Weighted clusters for the spin-1/2 ring-exchange model on the Union Jack lattice with centred triangles, J = (0.5, 1, 0.6, 0.8), K = 1

Spins 1/2 sit on the infinite Union Jack lattice with centred triangles. Its 2D cell has six sites (A, B, C1 to C4), and A(1,0) is A shifted by (1,0) cells. Each cell's 18 bonds form four symmetry classes:
class 1, J₁ = 0.5: A–A(1,0), A–A(0,1) (making a connected net)
class 2, J₂ = 1: A–B, A–B(1,0), A–B(0,−1), A–B(1,−1) (making a connected net)
class 3, J₃ = 0.6: A–C1, A–C1(1,0), A–C2, A–C2(1,0), A–C3, A–C3(0,−1), A–C4, A–C4(0,−1) (spokes, making a connected net)
class 4, J₄ = 0.8: B–C1(0,1), B–C2, B–C3, B–C4(−1,0) (spokes, making four-arm stars)
H = Σ J Sᵢ·Sⱼ + K Σ R counts each bond once, with K = 1 and ħ = 1. Each cell has a term R on the ring A–A(0,1)–A(1,1)–A(1,0). It is the cyclic permutation of the four spins plus its inverse. Bound the ground-state energy per site, e.

Bounds are rounded outwards (lower ones down, upper ones up). Gaps and percentages come from the printed numbers.

Let c₁, c₂, c₃, c₄ be the means of ⟨S·S⟩ over each class and r that of ⟨R⟩ over the rings. Then e = (1/6)c₁ + (2/3)c₂ + 0.8 c₃ + (8/15)c₄ + (1/6)r. One bond has S·S = −3/4, 1/4 at total spin 0, 1, with levels −0.375, 0.125 in class 1; −0.75, 0.25 in class 2; −0.45, 0.15 in class 3; −0.6, 0.2 in class 4. R lies between −2 and 2. Term by term, e ≥ −(1/3) × 0.375 − (2/3) × 0.75 − (4/3) × 0.45 − (2/3) × 0.6 − (1/6) × 2 > −1.9584.

Any state bounds e from above. These repeat a unit along the given cell vectors, perhaps with commuting or disjoint gates on top, so that interval arithmetic can evaluate them on the infinite lattice.
optimized unit | repeated by | e ≤
24 unentangled spins | (2,0) (0,2) | −0.2777
one 16-site and eight 1-site clusters | (2,0) (0,2) | −0.3472
one 16-site and eight 1-site clusters joined by four 4-site gates | (2,0) (0,2) | −0.4037

For Anderson's cluster bound, spread one cell's total couplings, 1 for c₁, 4 for c₂, 4.8 for c₃, 3.2 for c₄ and 1 for r, over the matching terms in a cluster, to make an operator W. Averaged over its symmetry copies, ⟨W⟩ = 6e in the ground state, so e ≥ λ/6 for its lowest eigenvalue λ. The weights can be tuned, and other terms added with weights that cancel over equivalent places, since neither changes that average. These are five of 38 clusters tried with tuned weights, each the best trade-off of bound and simplicity in its size range, except IV, picked as a weaker contrast:
I, C1 with its three neighbours and four further sites: C1, B(0,−1), A, A(−1,0), A(0,−1), A(−1,−1), C3(0,−1), C4(−1,−1)
II, B with its eight neighbours: B, A, A(−1,0), A(0,1), A(−1,1), C2, C3, C1(0,1), C4(−1,0)
III, C1 with its three neighbours and nine further sites: C1, B(0,−1), A, A(−1,0), C2, B, C2(0,−1), A(0,−1), A(−1,−1), C3(0,−1), C4(−1,−1), A(0,1), A(−1,1)
IV, B with its eight neighbours and four further sites: B, A, A(−1,0), A(0,1), A(−1,1), C2, C3, C1(0,1), C4(−1,0), C1, C4, C2(0,1), C3(−1,0)
V, a class-1 bond with twelve of its 26 neighbours and two further sites: A, A(1,0), C1(1,0), C2(1,0), B(1,0), B(1,−1), C1(1,1), C2(1,−1), A(0,1), A(0,−1), A(1,1), A(1,−1), C4, C3(1,0), C4(0,−1), C3(1,−1)

The table has certified lower bounds on e, with the number of free weights in brackets. The gap is from a row's best bound to the best trial state's energy, relative to 0.4454, that state's depth below the infinite-temperature energy 1/24.
cluster | sites | bonds by class | equal weights | tuned weights | added pair terms | added four-site terms | gap | seconds
I | 8 | 4+4+6+3 | −0.7010 | −0.6875 (6) | −0.6841 (8) | −0.6806 (62) | 62% | 0.3
II | 9 | 4+4+8+4 | −0.6531 | none free | none free | none free | 56% | <0.1
III | 13 | 7+8+10+5 | −0.6513 | −0.5943 (15) | −0.5930 (25) | not run | 43% | 2
IV | 13 | 4+4+16+4 | −0.6881 | −0.6520 (1) | none free | none free | 56% | 0.6
V | 16 | 7+8+16+8 | −0.5930 | −0.5836 (8) | −0.5830 (13) | not run | 40% | 14
On V, tuned weights close 5.0% of the gap from −0.5930 and added pair terms 0.32%.

Number the sites of V from 1 to 16. Each row's terms share its weight evenly.
for | terms | equal weight | mean in a ground state of that W | tuned weight
c₁ | 1–2 | 1/7 | −0.225 | 0.27
c₁ | 1–9, 1–10, 2–11, 2–12 | 4/7 | −0.173 | 0.5
c₁ | 9–11, 10–12 | 2/7 | −0.079 | 0.23
c₂ | 1–5, 1–6, 2–5, 2–6 | 2 | −0.012 | 2.46
c₂ | 5–9, 5–11, 6–10, 6–12 | 2 | 0.015 | 1.54
c₃ | 1–3, 1–4, 2–3, 2–4 | 1.2 | −0.026 | 1.44
c₃ | 1–13, 1–15, 2–14, 2–16 | 1.2 | −0.028 | 1.79
c₃ | 7–9, 7–11, 8–10, 8–12 | 1.2 | −0.193 | 0.66
c₃ | 9–13, 10–15, 11–14, 12–16 | 1.2 | −0.155 | 0.91
c₄ | 3–6, 4–5 | 0.8 | −0.422 | 0.84
c₄ | 5–7, 6–8 | 0.8 | −0.282 | 0.73
c₄ | 5–13, 5–14, 6–15, 6–16 | 1.6 | −0.344 | 1.63
r | 1–9–11–2, 10–1–2–12 | 1 | −1.817 | 1
Equal weights let c₃ be −0.193 on 7–9 but −0.026 on the equivalent 1–3. Tuning gives these two terms the weights 0.17 and 0.36, and both means become −0.071 in a mixture of the tuned W's lowest states. For total Sᶻ = 0, 1, 2, 3, 4, W's lowest levels are −3.5017, −3.5017, −3.5017, −3.4978, −3.0321, and no other sector goes below the least of them. With these rounded weights, interval Cholesky factorization proves W ≥ −3.5018, so e ≥ −0.5837. The table's −0.5836 comes from a separate certificate, with the weights tuned to seven decimals.

That optimum still tells apart operators that the lattice makes equivalent. Added terms equalize the set below, the best of up to four tried, using three of the five further free weights.
added terms | mean beforehand | weight
S·S on 1–7, 1–8, 2–7, 2–8 | 0.010 | 0.141
S·S on 1–14, 1–16, 2–13, 2–15 | −0.006 | −0.255
S·S on 3–10, 3–12, 4–9, 4–11 | 0.019 | 0.149
S·S on 9–14, 10–16, 11–13, 12–15 | 0.006 | −0.035
The 13 earlier weights are now 0.253, 0.52, 0.227, 2.43, 1.57, 1.515, 1.801, 0.669, 0.815, 0.853, 0.749, 1.598, 1. With this rounding, W ≥ −3.4982, so e ≥ −0.5831, a gain of 0.0006. The table's −0.5830 comes from a separate certificate, with all 13 free weights tuned to seven decimals.

The best lower bound is the table's entry for V with added pair terms, whose certificate isn't printed. So −0.5830 ≤ e ≤ −0.4037, which is 0.1260 to 0.3053 below the unentangled state's −0.2777.
uncertified mean | optimum of cluster V | best trial state | difference × coefficient in e
c₁ | −0.1538 | −0.0661 | 0.0146
c₂ | −0.0127 | −0.0064 | 0.0042
c₃ | −0.0680 | −0.0938 | −0.0206
c₄ | −0.3523 | −0.3188 | 0.0179
r | −1.8395 | −0.8606 | 0.1632
The last column adds up to 0.1793, which is cluster V's gap.

Retuning cluster III, without added terms, at other values of K gives these bounds, beside some of its uncertified means:
K | e ≥ | r
0.25 | −0.4056 | −0.95
0.5 | −0.4584 | −1.44
0.75 | −0.5228 | −1.64
1.25 | −0.6703 | −1.86
1.5 | −0.7489 | −1.91
2 | −0.9103 | −1.95
Used as a trial state at another K, the original ground state has energy e + ((1/6)r)(K − 1), which can't be below that row's bound. Since e ≤ −0.4037, K = 0.25 gives r ≤ (−0.4056 + 0.4037)/(−0.125) ≤ 0.016.